Saturation field of competing exchange on a modulated simple cubic lattice, J = (−1, 0.6, 0.8, 0.8)

Spins 1/2 sit on an infinite simple cubic lattice with a periodic pattern of couplings. Its 3D cell has eight sites (A1 to A8), and A7(1,0,0) is A7 shifted by (1,0,0) cells. Each cell's 24 bonds form four symmetry classes:
class 1, J₁ = −1: A1–A2, A3–A6, A4–A7(1,0,0), A5–A8(1,0,0) (making dimers)
class 2, J₂ = 0.6: A1–A2(−1,0,0), A3–A6(1,0,0), A4–A7, A5–A8 (making dimers)
class 3, J₃ = 0.8: A1–A5(0,0,1), A1–A6, A2–A3, A2–A8(1,0,1), A3–A7(1,0,1), A4–A5, A4–A6(0,0,−1), A7–A8 (making squares)
class 4, J₄ = 0.8: A1–A3(−1,−1,0), A1–A8, A2–A5, A2–A6(0,−1,0), A3–A4, A4–A8(1,1,0), A5–A7(0,−1,0), A6–A7 (making squares)
H = Σ J Sᵢ·Sⱼ − h Σ Sᶻᵢ counts each bond once, with ħ = 1. Bound h*, the least h at which the fully polarized state is a ground state.

Bounds are rounded outwards (lower ones down, upper ones up). Gaps come from the printed bounds.

Let p₁, p₂, p₃, p₄ average the singlet projector Π = 1/4 − S·S by class, and n average ν = 1/2 − Sᶻ. A cell's energy exceeds the polarized state's by 4p₁ − 2.4 p₂ − 6.4 p₃ − 6.4 p₄ + 8hn. Since 0 ≤ Πᵢⱼ ≤ νᵢ + νⱼ, and the antiferromagnetic couplings sum to 3.8 at A1, h* ≤ 3.8.

Give a magnon, or one flipped spin, the amplitudes u = 1, 1, −1, 1, −1, −1, 1, −1 on A1, A2, A3, A4, A5, A6, A7, A8 in every cell. A bond's Π is then (Δu)²/2, and by class Σ(Δu)² is 0, 0, 8 × 2² = 32 and 8 × 2² = 32. So h* ≥ (0.8 × 32 + 0.8 × 32)/(2 × 8) = 16/5 = 3.2.

This optimized state lies below the polarized one for h under its entry, by interval arithmetic.
state | h* ≥
one magnon, with Bloch phases (149°, −75°, −75°) per cell | 3.350
A search for compact bound states of two, three or four magnons found none that beats one magnon.

Spread the coefficients of 4p₁ − 2.4 p₂ − 6.4 p₃ − 6.4 p₄ + 8hn over a cluster to make an operator W, perhaps with added terms whose weights cancel over equivalent places. If W ≥ 0, then summing its symmetry copies shows that no state lies below the polarized one, so h* ≤ h. Here is one of 12 clusters tried with tuned weights, the best trade-off of bound and simplicity in its size range:
I, a square with four of its 16 neighbours: A1, A6, A3(−1,0,0), A2(−1,0,0), A1(0,1,0), A2(0,1,0), A3(−1,−1,0), A6(−1,−1,0)
The table has the best h at which a search by Newton's method certified each, to 0.001, with the number of free weights in brackets.
cluster | sites | equal weights | tuned weights | added pair terms | added three-site terms | gap relative to 3.350 | seconds
I | 8 | 5.299 | 3.351 (1) | none free | none free | 0.030% | 2

At h = 3.36, number the sites of I from 1 to 8 and share out these weights evenly:
Π, class 1, total 4: 4 over 5–6, 7–8
Π, class 2, total −2.4: −2.4 over 1–4, 2–3
Π, class 3, total −6.4: −6.4 over 1–2, 3–4
Π, class 4, total −6.4: −6.4 over 1–7, 2–6, 3–5, 4–8
ν, total 26.88: 21.88 over 1, 2, 3, 4; 5 over 5, 6, 7, 8
With 1 to 6 flipped spins, W's lowest levels are 0.0079, 0.12, 0.45, 0.87, 3.3, 7.0, and no other sector of flipped spins goes below the least of them. Interval Cholesky factorization proves W ≥ 0.0079 outside the polarized state, where it vanishes, so h* ≤ 3.36. The table's 3.351 comes from a separate certificate at that h, with the weights tuned to seven decimals.

The best upper bound is the table's entry for I with tuned weights, whose certificate isn't printed. So 3.350 ≤ h* ≤ 3.351. The two sides are only 0.001 apart.